Replacing the long-range repulsion in an acyclic C₁₁H₁₃ non-Kekulé triradical by a short-range lower bound

The molecule is C₁₁H₁₃, with the SMILES [CH2]C(=C)C(=C)C=C([CH2])C([CH2])=C. Its 11 carbons, numbered in that order, have one π orbital each, and the 10 bonds are 1–2–3, 4–5, 6–7–8, 9–10, 2–4, 4–6, 7–9 and 9–11. The Hamiltonian is H = −t Σ hᵢⱼ + U Σ nᵢ↑nᵢ↓ + Σ Vᵢⱼ(nᵢ − 1)(nⱼ − 1), where hᵢⱼ = Σσ (c†ᵢσ cⱼσ + h.c.) hops along a bond. Here t = 2.4 eV and U = 11.26 eV. The geometry is idealized as flat, with bonds of 1.4 Å and 120° angles; 1–2–4–5, 2–4–6–7, 4–6–7–9 and 6–7–9–10 are trans. The last sum has each pair of atoms once. At r Å apart, Vᵢⱼ is Ohno's form U/√(1 + (Ur/14.4)²) rounded to 0.01 eV, which at the shortest distances gives 7.59 eV at 1.40 Å, 5.25 eV at 2.425 Å and 4.68 eV at 2.80 Å.

E₀ is the lowest energy of this finite Pariser–Parr–Pople model with 11 π electrons. How much of the repulsion can a short-range model keep, while staying below it as an operator?

Bounds are rounded outwards (lower ones down, upper ones up), and the uniform repulsion W is rounded down. Errors come from the printed numbers.

Up to one-body terms the repulsion is ½Σᵢⱼ Vᵢⱼnᵢnⱼ, with Vᵢᵢ = U. Its rows for inequivalent atoms are:
atom 1: 11.26, 7.59, 5.25, 5.25, 3.67, 4.68, 3.28, 2.77, 2.77, 2.20, 2.87
atom 2: 7.59, 11.26, 7.59, 7.59, 5.25, 5.25, 3.67, 3.28, 2.87, 2.31, 2.77
atom 3: 5.25, 7.59, 11.26, 5.25, 4.68, 3.67, 2.87, 2.77, 2.31, 1.95, 2.20
atom 4: 5.25, 7.59, 5.25, 11.26, 7.59, 7.59, 5.25, 4.68, 3.67, 2.87, 3.28
atom 5: 3.67, 5.25, 4.68, 7.59, 11.26, 5.25, 4.68, 5.25, 3.28, 2.77, 2.77
atom 6: 4.68, 5.25, 3.67, 7.59, 5.25, 11.26, 7.59, 5.25, 5.25, 3.67, 4.68

Put xᵢ = nᵢ − 1, so that Σxᵢ = 0; all eigenvalues below are on such neutral vectors. If V − W is positive semidefinite on them, dropping ½x·(V − W)x can only lower the energy. This is Onsager's argument, and it leaves the repulsion W and a one-body potential. The simpler model's ground state, tried in the full H, also gives an upper bound. A uniform on-site W can be as large as V's least eigenvalue, 1.764 eV, whose charge pattern is (0.14, −0.36, 0.12, 0.47, −0.16, −0.42, 0.47, −0.16, −0.36, 0.12, 0.14). With W = 1.76 eV, the dropped term's mean in H's numerical ground state is spread over V's eigenvectors as follows.

eigenvalue v | ⟨x²⟩ along it | ½(v − 1.76)⟨x²⟩
1.764 | 0.6525 | 0.001
1.999 | 0.6078 | 0.073
3.163 | 0.5059 | 0.355
3.419 | 0.4840 | 0.401
5.162 | 0.2994 | 0.509
5.633 | 0.2463 | 0.477
6.805 | 0.1475 | 0.372
7.566 | 0.2616 | 0.759
11.074 | 0.0657 | 0.306
20.255 | 0.0339 | 0.313

A small semidefinite program then chooses, for each of three ranges, a W that is positive semidefinite on neutral vectors and makes that mean nearly least, and V − W ⪰ 0 is checked exactly after rounding. The table has one entry of each symmetry class where some W isn't 0.

atom or pair | V | W on-site | W up to one bond | W up to two bonds
1 | 11.26 | 5.49 | 4.56 | 7.36
2 | 11.26 | 0.15 | 3.53 | 6.39
3 | 11.26 | 5.14 | 5.73 | 6.53
4 | 11.26 | 1.41 | 4.18 | 6.21
5 | 11.26 | 3.38 | 4.26 | 4.68
6 | 11.26 | 2.12 | 3.60 | 4.05
1–2 | 7.59 | 0 | 0.84 | 3.44
2–3 | 7.59 | 0 | 1.29 | 3.11
2–4 | 7.59 | 0 | 1.12 | 3.16
4–5 | 7.59 | 0 | 1.34 | 2.18
4–6 | 7.59 | 0 | 1.14 | 1.99
1–3 | 5.25 | 0 | 0 | 1.70
1–4 | 5.25 | 0 | 0 | 1.52
2–5 | 5.25 | 0 | 0 | 0.50
2–6 | 5.25 | 0 | 0 | 0.45
3–4 | 5.25 | 0 | 0 | 1.33
4–7 | 5.25 | 0 | 0 | 0.62
5–6 | 5.25 | 0 | 0 | 0.02

Each interacting model's energy is certified by Barta's inequality in Lieb's cone of spin-reflection-positive states, in about 1.2 s. The best determinant found gives −19.113 eV, which is 1.071 eV above the last row's upper bound. Errors are measured from that bound, as shares of this correlation energy.

W | largest eigenvalue of V − W | dropped term's mean in H's state | Σ⟨nᵢ↑nᵢ↓⟩ in the simpler model | E₀ ≥ | E₀ ≤ | lower bound's error
none (Hartree) | 20.26 | 6.476 | degenerate | −28.390 | – | 766%
uniform on-site | 18.50 | 3.566 | 2.08 | −24.439 | −19.296 | 397%
on-site | 17.62 | 2.308 | 1.84 | −22.820 | −19.783 | 246%
up to one bond | 13.89 | 1.220 | 1.77 | −21.513 | −20.057 | 124%
up to two bonds | 7.03 | 0.742 | 1.73 | −20.974 | −20.129 | 74%
all of V | 0.00 | 0.000 | 1.65 | −20.185 | −20.184 | –

Cutting V off in the fluctuations x, while keeping the one-body potential, isn't safe. Taking U alone or U and the bonds' Vᵢⱼ as W leaves least eigenvalues of −9.50 and −11.09 eV in V − W, and gives energies of about −11.754 and −21.738 eV, the first of which is above E₀.